Cutting a C₁₀H₁₀ hydrocarbon with one square into fragments: lower bounds in the Hubbard model

The molecule is C₁₀H₁₀, with the SMILES C=CC=CC1=CC(C=C)=C1. Its 10 carbons, numbered in that order, have one π orbital each, and the 10 bonds are 1–2–…–9, 5–10 and 7–10. The Hamiltonian is H = −Σ tᵢⱼhᵢⱼ + U Σ nᵢ↑nᵢ↓, where hᵢⱼ = Σσ (c†ᵢσ cⱼσ + h.c.) hops along a bond. The hopping tᵢⱼ is 1.1 on 1–2, 3–4 and 8–9, 0.9 on 2–3, 4–5 and 7–8, and 1 on the other bonds, with U = 2.

We bound E₀, the lowest energy of this finite lattice model with 10 π electrons, using interacting pieces of at most five atoms.

Bounds are rounded outwards (lower ones down, upper ones up), unless marked “about”. Gaps and percentages come from the printed numbers.

From above, the best determinant found, which breaks spin symmetry with |n↑ − n↓| up to 0.65, gives −7.469 and a Lanczos vector of spin 0 over 63,504 determinants gives E₀ ≤ −8.092, with a hopping energy of −11.1. For a lower bound, put xᵢ = nᵢ − 1 and qᵢ = xᵢ²/2. Since Σxᵢ = 0, the on-site terms equal 2Σqᵢ. If H is cut into pieces, E₀ is at least the sum of their lowest eigenvalues, each taken over all electron numbers N and spins S (Anderson's bound).

Start with the stars (an atom and its neighbours). A piece that lies inside a larger one is dropped. Each term is shared equally among those of the eight pieces that contain it. Like pieces share a row.

piece | how many | N, S | energy ≥
−1.1h₁₂ − 0.45h₂₃ + 2q₁ + q₂ + (2/3)q₃ | 1 | 3, 1/2 | −1.7149
−0.45h₂₃ − 0.55h₃₄ + q₂ + (2/3)(q₃ + q₄) | 1 | 3, 1/2 | −1.0296
−0.55h₃₄ − 0.45h₄₅ + (2/3)(q₃ + q₄) + 0.5q₅ | 1 | 3, 1/2 | −1.0799
−0.45h₄₅ − 0.5(h₅₆ + h₅,₁₀) + (2/3)(q₄ + q₆ + q₁₀) + 0.5q₅ | 1 | 4, 1 | −1.3151
−(1/2)(h₅₆ + h₆₇) + (1/2)(q₅ + q₇) + (2/3)q₆ | 2 | 3, 1/2 | −1.0971
−0.5(h₆₇ + h₇,₁₀) − 0.45h₇₈ + (2/3)(q₆ + q₁₀) + 0.5q₇ + q₈ | 1 | 4, 1 | −1.2874
−0.45h₇₈ − 1.1h₈₉ + 0.5q₇ + q₈ + 2q₉ | 1 | 3, 1/2 | −1.7225

So E₀ ≥ −1.7149 − 1.0296 − 1.0799 − 1.3151 − 2×1.0971 − 1.2874 − 1.7225 = −10.3436. The pieces' ground states disagree: ⟨h₂₃⟩ is 0.66 in {1, 2, 3} but 1.04 in {2, 3, 4} (the symmetry-averaged trial state has 0.75), and ⟨q₇⟩ is 0.048 in {7, 8, 9} but 0.212 in {6, 7, 8, 10} (the trial state has 0.154). Moving a little of a term to the piece where it contributes the higher energy raises the sum.

The next table tunes the shares, then adds a free-electron piece that spans the whole graph (its minimum is −Σ|one-electron levels|), and then lets overlapping pieces trade terms Sᵢ·Sⱼ, xᵢxⱼ and longer hops that cancel in the sum. A linking piece is a bond that those rings miss, with its neighbours if that makes at most six.

pieces | how many | atoms in each | equal | tuned | free piece | trades | gap/hopping energy | seconds
bonds | 10 | 2 | −15.640 | −15.616 | −10.500 | −10.500 | 22% | 0.8
stars | 8 | 3–4 | −10.344 | −9.474 | −9.070 | −9.049 | 8.6% | 1.6
connected triples | 12 | 3 | −11.083 | −10.156 | −9.291 | −9.220 | 10% | 1.5
squares with linking pieces | 5 | 4–5 | −9.517 | −8.706 | −8.703 | −8.476 | 3.5% | 2.8
connected sets of four | 13 | 4 | −10.741 | −8.784 | −8.781 | −8.579 | 4.4% | 3.1
bonds with all their neighbours | 6 | 4–5 | −9.689 | −8.620 | −8.618 | −8.344 | 2.3% | 4.3

For the bonds with all their neighbours, the three steps remove 67%, 0.1% and 17% of the equal shares' gap. Without the free piece, the tuned bonds do worse than simply dropping U, which gives about −11.91.

Here is a whole certificate on the squares with linking pieces, with the shares from the column “trades” rounded. A piece's slack is its mean in the trial state less its bound.

piece | copies | N, S | energy ≥ | slack
−1.01h₁₂ − 0.07h₁₄ − 0.62h₂₃ − 0.29h₃₄ + 2q₁ + 2.02q₂ + 1.01q₃ + 0.06q₄ + 0.04x₂x₃ − 0.05x₂x₄ − 0.22x₃x₄ + 0.17S₂·S₃ + 0.08S₂·S₄ − 0.33S₃·S₄ | 1 | 4, 1 | −1.628 | 0.021
−0.28h₂₃ − 0.09h₂₅ − 0.45h₃₄ − 0.36h₄₅ − 0.02q₂ + 1.11q₃ + 0.97q₄ − 0.03q₅ − 0.04x₂x₃ + 0.05x₂x₄ + 0.5x₃x₄ − 0.08x₃x₅ − 0.22x₄x₅ − 0.17S₂·S₃ − 0.08S₂·S₄ + 0.41S₃·S₄ − 0.05S₃·S₅ + 0.03S₄·S₅ | 1 | 2, 0 or 6, 0 | −1.109 | 0.031
−0.36h₃₄ − 0.08(h₃₆ + h₃,₁₀) − 0.47h₄₅ − 0.14(h₅₆ + h₅,₁₀) − 0.12q₃ + 0.97q₄ + 1.96q₅ + 0.09(q₆ + q₁₀) − 0.28x₃x₄ + 0.08x₃x₅ + 0.22x₄x₅ + 0.46(x₅x₆ + x₅x₁₀) + 0.09x₆x₁₀ − 0.08S₃·S₄ + 0.05S₃·S₅ − 0.03S₄·S₅ + 0.04(S₅·S₆ + S₅·S₁₀) + 0.01S₆·S₁₀ | 1 | 4, 0 or 6, 0 | −0.798 | 0.075
−0.6(h₅₆ + h₅,₁₀) − 0.62(h₆₇ + h₇,₁₀) + 0.07q₅ + 1.78(q₆ + q₁₀) + 0.16q₇ − 0.46(x₅x₆ + x₅x₁₀) − 0.43(x₆x₇ + x₇x₁₀) − 0.14x₆x₁₀ − 0.04(S₅·S₆ + S₅·S₁₀) + 0.01(S₆·S₇ + S₇·S₁₀) − 0.06S₆·S₁₀ | 1 | 4, 1 | −1.664 | 0.085
−0.14(h₆₇ + h₇,₁₀) − 0.09(h₆₉ + h₉,₁₀) − 0.9h₇₈ − 1.1h₈₉ + 0.13(q₆ + q₁₀) + 1.84q₇ + 2(q₈ + q₉) + 0.43(x₆x₇ + x₇x₁₀) + 0.05x₆x₁₀ − 0.01(S₆·S₇ + S₇·S₁₀) + 0.05S₆·S₁₀ | 1 | 5, 1/2 | −1.942 | 0.076
−0.09h₁₂ + 0.07h₁₄ + 0.09(h₂₅ + h₆₉ + h₉,₁₀) + 0.08(h₃₆ + h₃,₁₀) − 0.07h₄₅ − 0.26(h₅₆ + h₅,₁₀) − 0.24(h₆₇ + h₇,₁₀) | 1 | free | −1.348 | 0.108

So E₀ ≥ −1.628 − 1.109 − 0.798 − 1.664 − 1.942 − 1.348 = −8.489. The slacks add up to 0.396, which is this certificate's gap up to rounding, and 27% of that lies in the free piece. The best entry in the table of all the cuts gives −8.344 ≤ E₀ ≤ −8.092.